Closed-walk bounds for the Γ-matrix Kitaev model on a five-coordinated tetragonal net, K = (1, 1, 1)

Spins 3/2, each with five anticommuting Hermitian matrices Γ that square to 1, sit on an infinite five-coordinated tetragonal net. Its 3D cell has eight sites (A1 to A8), and A7(1,1,1) is A7 shifted by (1,1,1) cells. Each cell's 20 bonds form three symmetry classes:
class 1, K₁ = 1: A1–A3, A1–A4, A2–A5, A2–A7, A3–A6, A4–A6, A5–A8, A7–A8 (making squares)
class 2, K₂ = 1: A1–A7(1,1,1), A2–A4(0,0,1), A3–A8(0,0,−1), A5–A6(−1,−1,−1) (making dimers)
class 3, K₃ = 1: A1–A2, A1–A8(0,1,0), A2–A6(−1,0,0), A3–A5(1,1,0), A3–A7(0,1,0), A4–A5(1,0,0), A4–A7, A6–A8(1,1,0) (making squares)
A site uses a different Γ for each of its bonds in H = Σ K ΓᵢΓⱼ. Bound the ground-state energy per site, e, without assuming a flux sector.

Bounds are rounded outwards (lower ones down, upper ones up), and any percentage after “over” down. Gaps come from the printed bounds.

Kitaev's mapping turns H into free Majorana fermions with conserved bond signs uᵢⱼ = −uⱼᵢ = ±1. For the best signs, e = −⟨|ε|⟩/2, averaged over the eigenvalues ε of Mᵢⱼ = iKuᵢⱼ. Row sums show |ε| ≤ 5. The moments μₙ = ⟨εⁿ⟩ count closed walks, and odd loops cancel against their reverses. Let w₁, w₂, w₃ be the mean product of iu around these loops, from −1 (π flux) to 1:
w₁: A1–A2–A7–A4, four squares a cell
w₂: A1–A2–A6(−1,0,0)–A8(0,1,0), two squares a cell
w₃: A1–A3–A6–A4, two squares a cell
With ΣK² = 5 at A1,
  μ₂ = 5
  μ₄ = 45 + 4w₁ + 2w₂ + 2w₃
  μ₆ = 485 + 96w₁ + 48w₂ + 48w₃ + 48v
where −1 ≤ v ≤ 1 averages the 32 further loops a cell that 6 steps can trace.

Cauchy–Schwarz gives e ≥ −√μ₂/2 ≥ −1.1181. An even polynomial that touches t = |ε| from above at 2 and 3 uses more:
  1116 + 583t² − 32t⁴ + t⁶ − 1500t = (t − 2)²(t − 3)²(31 + 10t + t²) ≥ 0.
Averaging gives 1500⟨|ε|⟩ ≤ 3076 − 32w₁ − 16w₂ − 16w₃ + 48v, which is at most 3188, at w₁ = −1, w₂ = −1, w₃ = −1 and v = 1. So e ≥ −797/750 > −1.0627.

For a trial sector, take u = 1 along each bond as listed, but −1 on A2–A7, A4–A6, A3–A8(0,0,−1) and A3–A5(1,1,0), repeated in every cell. Then w₁ = −1, w₂ = −1 and w₃ = −1, and this sector has μ₄ = 37 and μ₆ = 329. Hölder's inequality gives e ≤ −√(μ₂³/μ₄)/2 ≤ −0.9190, and polynomials under |ε| of degree 8 and 32 give −1.0065 and −1.0439. An uncertified band sum is −1.0444.

Any even polynomial above |ε| on [0, 5] bounds e from below once every loop is given its worst flux. A linear program picks one of each degree, and Sturm's theorem checks it. The last two columns describe the uncertified optimum, and like the gap they use the loop relations.
degree | loop types | e ≥ | with loop relations | relative gap to −1.0439 | touches at t | w₁, w₂, w₃
2 | 0 | −1.1181 | −1.1181 | 7.1% | 2.2 | –
4 | 3 | −1.0911 | −1.0911 | 4.5% | 2.1, 5.0 | −1, −1, −1
6 | 8 | −1.0597 | −1.0541 | 0.98% | 1.5, 3.1 | −1, −1, −1
8 | 38 | −1.0597 | −1.0523 | 0.80% | 1.5, 3.0, 5.0 | −1, −1, −1
10 | 248 | −1.0597 | −1.0475 | 0.34% | 1.3, 2.5, 3.4 | −0.98, −0.98, −0.98
The 4880 loop relations at degree 10 are among the linear inequalities that follow when two loops' signs fix that of a third.

The best lower bound is the table's entry for degree 10 with loop relations, from a separate polynomial that isn't printed. So −1.0475 ≤ e ≤ −1.0439. At degree 10 with the loop relations, w₁ ≥ −0.8 would force e ≥ −1.0436, so over 90% of those squares have π flux; and w₂ ≥ −0.71 would force e ≥ −1.0437, so over 85% of those squares have π flux; and w₃ ≥ −0.56 would force e ≥ −1.0437, so over 78% of those squares have π flux.